The saturation field of a Heisenberg magnet on a triangular prism

Site i has spin sᵢ and spin vector Sᵢ (ħ = 1). When −BΣᵢ Sᵢᶻ is added, the fully polarized state is a ground state exactly when B ≥ B*. Enclose B* for
  (a) H = S₁·S₂ + S₁·S₃ + S₁·S₄ + S₂·S₃ + S₂·S₅ + S₃·S₆ + S₄·S₅ + S₄·S₆ + S₅·S₆, with all spins 1
  (b) H = S₁·S₂ + S₁·S₃ + S₁·S₄ + S₂·S₃ + S₂·S₅ + S₃·S₆ + S₄·S₅ + S₄·S₆ + S₅·S₆, with all spins 1/2
  (c) H = S₁·S₂ + S₁·S₃ + S₁·S₄ + S₂·S₃ + S₂·S₅ + S₃·S₆ + S₄·S₅ + S₄·S₆ + S₅·S₆, with all spins 3/2
  (d) H = 2S₁·S₂ + 2S₁·S₃ + S₁·S₄ + 2S₂·S₃ + S₂·S₅ + S₃·S₆ + 2S₄·S₅ + 2S₄·S₆ + 2S₅·S₆, with all spins 3/2

(a) Put nᵢ = sᵢ − Sᵢᶻ ≥ 0 and let J be the couplings. Counted from the polarized state, the energy is Σ Jnᵢnⱼ + Σ (B − Σⱼ Jsⱼ)nᵢ plus the transverse exchange. With |A|² = A†A, that exchange is the cross part of W/2, where
  W = (1/2)|2S₁⁺ + S₂⁺ + S₃⁺ + S₄⁺|² + (1/2)|S₂⁺ + S₄⁺ + 2S₅⁺ + S₆⁺|² + (1/4)|2S₂⁺ + S₃⁺ − 2S₄⁺ − S₆⁺|² + (5/4)|S₃⁺ + S₆⁺|².
The rest of W is Σ κᵢSᵢ⁻Sᵢ⁺, and Sᵢ⁻Sᵢ⁺ = nᵢ(2sᵢ + 1 − nᵢ) ≤ 2sᵢnᵢ. Both W and Σ Jnᵢnⱼ are nonnegative and can be dropped. So no number of flips lowers the energy once B ≥ Σⱼ Jsⱼ + κᵢsᵢ at every site:
site | Σⱼ Jsⱼ | κᵢ | field
1 | 3 | 2 | 5
2 | 3 | 1/2 + 1/2 + 1 = 2 | 5
3 | 3 | 1/2 + 1/4 + 5/4 = 2 | 5
4 | 3 | 1/2 + 1/2 + 1 = 2 | 5
5 | 3 | 2 | 5
6 | 3 | 1/2 + 1/4 + 5/4 = 2 | 5
So B* ≤ 5.

One magnon, made by Σ uᵢSᵢ⁻, lowers the energy if B < Σ Jsᵢsⱼ(uᵢ − uⱼ)²/Σ sᵢuᵢ². With u = (0, 1, −1, 0, −1, 1),
  B* ≥ [4·1² + 4·2²]/[4·1²] = 5. The bounds meet, so B* = 5.

(b) Now
  W = (1/2)|2S₁⁺ + S₂⁺ + S₃⁺ + S₄⁺|² + (1/2)|S₂⁺ + S₄⁺ + 2S₅⁺ + S₆⁺|² + (1/4)|2S₂⁺ + S₃⁺ − 2S₄⁺ − S₆⁺|² + (5/4)|S₃⁺ + S₆⁺|².
It is enough that B reach these fields:
site | Σⱼ Jsⱼ | κᵢ | field
1 | 3/2 | 2 | 5/2
2 | 3/2 | 1/2 + 1/2 + 1 = 2 | 5/2
3 | 3/2 | 1/2 + 1/4 + 5/4 = 2 | 5/2
4 | 3/2 | 1/2 + 1/2 + 1 = 2 | 5/2
5 | 3/2 | 2 | 5/2
6 | 3/2 | 1/2 + 1/4 + 5/4 = 2 | 5/2
So B* ≤ 5/2.

With u = (0, 1, −1, 0, −1, 1),
  B* ≥ [1² + 2²]/[2·1²] = 5/2 = 2.5. The bounds meet, so B* = 5/2 = 2.5.

(c) Now
  W = (1/2)|2S₁⁺ + S₂⁺ + S₃⁺ + S₄⁺|² + (1/2)|S₂⁺ + S₄⁺ + 2S₅⁺ + S₆⁺|² + (1/4)|2S₂⁺ + S₃⁺ − 2S₄⁺ − S₆⁺|² + (5/4)|S₃⁺ + S₆⁺|².
It is enough that B reach these fields:
site | Σⱼ Jsⱼ | κᵢ | field
1 | 9/2 | 2 | 15/2
2 | 9/2 | 1/2 + 1/2 + 1 = 2 | 15/2
3 | 9/2 | 1/2 + 1/4 + 5/4 = 2 | 15/2
4 | 9/2 | 1/2 + 1/2 + 1 = 2 | 15/2
5 | 9/2 | 2 | 15/2
6 | 9/2 | 1/2 + 1/4 + 5/4 = 2 | 15/2
So B* ≤ 15/2.

With u = (−1, 1, 0, 1, −1, 0),
  B* ≥ [9·2² + 9·1²]/[6·1²] = 15/2 = 7.5. The bounds meet, so B* = 15/2 = 7.5.

(d) Now
  W = (1/3)|3S₁⁺ + 2S₂⁺ + 2S₃⁺ + S₄⁺|² + (1/3)|S₂⁺ + 2S₄⁺ + 3S₅⁺ + 2S₆⁺|² + (1/3)|2S₂⁺ + S₃⁺ − 2S₄⁺ − S₆⁺|² + (4/3)|S₃⁺ + S₆⁺|².
It is enough that B reach these fields:
site | Σⱼ Jsⱼ | κᵢ | field
1 | 15/2 | 3 | 12
2 | 15/2 | 4/3 + 1/3 + 4/3 = 3 | 12
3 | 15/2 | 4/3 + 1/3 + 4/3 = 3 | 12
4 | 15/2 | 1/3 + 4/3 + 4/3 = 3 | 12
5 | 15/2 | 3 | 12
6 | 15/2 | 4/3 + 1/3 + 4/3 = 3 | 12
So B* ≤ 12.

With u = (1, 0, −1, −1, 0, 1),
  B* ≥ [18·1² + (27/2)·2²]/[6·1²] = 12. The bounds meet, so B* = 12.